An entropy bound for a polygonal well

(a) A particle in the plane has H = −∇² + N² (ħ²/2m = 1), where N = max[|−3y|, |3x − 2y|, |2x + y|]. Enclose its lowest energy E₀.
(b) As in (a), with N = max[|−4x − y|, |−3y|, |3x − 2y|].
(c) As in (a), with N = max[|−6x − y|, |−3y|, |3x − 2y|].

Bounds are rounded outwards (lower ones down, upper ones up). Percentage gaps come from the rounded numbers as printed.

(a) Cut the polygon N ≤ 1 into triangles from the origin, which come in opposite pairs. Half of the polygon's sides are
  −3y = 1 from (−1/3, −1/3) to (1/9, −1/3): area 2/27, |∇N|² = 9
  3x − 2y = 1 from (1/9, −1/3) to (3/7, 1/7): area 5/63, |∇N|² = 13
  2x + y = 1 from (3/7, 1/7) to (1/3, 1/3): area 1/21, |∇N|² = 5
So its area is A = 2(2/27 + 5/63 + 1/21) = 76/189, and |∇N|² has the mean μ = 2(2/3 + 65/63 + 5/21)/(76/189) = 183/19.

The logarithmic Sobolev inequality and Gibbs's principle give βE₀ ≥ 2 + ln(πβ/Z) for every β > 0, where Z = ∫exp(−βN²) = A/β. The best β makes the right side 2. The logarithmic Sobolev bound is E₀ ≥ 2√(π/A) = 2√(189π/76) = 3√399·√π/19 > 5.59.

A maximum exceeds an average, so N² ≥ (1/3)(−3y)² + (2/3)(3x − 2y)² = 6x² − 8xy + 17y²/3. With that oscillator's matrix M, E₀ ≥ √(tr M + 2√det M) = √(35/3 + 2√18) = √(35/3 + 6√2) > 4.48, which is worse.

The state exp(−aN²/2) has the energy μa + 1/a. The best width of the trial state gives E₀ ≤ 2√μ = 2√(183/19) = 2√3477/19 < 6.21.

So 5.59 ≤ E₀ ≤ 6.21, a gap of 10% of the upper bound. A grid gives about 5.77 (uncertified).

(b) Half of the polygon's sides are
  −4x − y = 1 from (−3/11, 1/11) to (−1/6, −1/3): area 7/132, |∇N|² = 17
  −3y = 1 from (−1/6, −1/3) to (1/9, −1/3): area 5/108, |∇N|² = 9
  3x − 2y = 1 from (1/9, −1/3) to (3/11, −1/11): area 4/99, |∇N|² = 13
So its area is A = 2(7/132 + 5/108 + 4/99) = 83/297, and |∇N|² has the mean μ = 2(119/132 + 5/12 + 52/99)/(83/297) = 1095/83.

The logarithmic Sobolev bound is E₀ ≥ 2√(π/A) = 2√(297π/83) = 6√2739·√π/83 > 6.70.

A maximum exceeds an average, so N² ≥ (1/2)(−4x − y)² + (1/4)(−3y)² + (1/4)(3x − 2y)² = 41x²/4 + xy + 15y²/4. With that oscillator's matrix M, E₀ ≥ √(tr M + 2√det M) = √(14 + 2√(611/16)) = √(14 + √611/2) > 5.13, which is worse.

The best width of the trial state gives E₀ ≤ 2√μ = 2√(1095/83) = 2√90885/83 < 7.27.

So 6.70 ≤ E₀ ≤ 7.27, a gap of 7.8% of the upper bound. A grid gives about 6.83 (uncertified).

(c) Half of the polygon's sides are
  −6x − y = 1 from (−1/5, 1/5) to (−1/9, −1/3): area 2/45, |∇N|² = 37
  −3y = 1 from (−1/9, −1/3) to (1/9, −1/3): area 1/27, |∇N|² = 9
  3x − 2y = 1 from (1/9, −1/3) to (1/5, −1/5): area 1/45, |∇N|² = 13
So its area is A = 2(2/45 + 1/27 + 1/45) = 28/135, and |∇N|² has the mean μ = 2(74/45 + 1/3 + 13/45)/(28/135) = 153/7.

The logarithmic Sobolev bound is E₀ ≥ 2√(π/A) = 2√(135π/28) = 3√105·√π/7 > 7.78.

A maximum exceeds an average, so N² ≥ (3/4)(−6x − y)² + (1/4)(−3y)² = 27x² + 9xy + 3y². With that oscillator's matrix M, E₀ ≥ √(tr M + 2√det M) = √(30 + 2√(243/4)) = √(30 + 9√3) > 6.75, which is worse.

The best width of the trial state gives E₀ ≤ 2√μ = 2√(153/7) = 6√119/7 < 9.36.

So 7.78 ≤ E₀ ≤ 9.36, a gap of 17% of the upper bound. A grid gives about 8.40 (uncertified).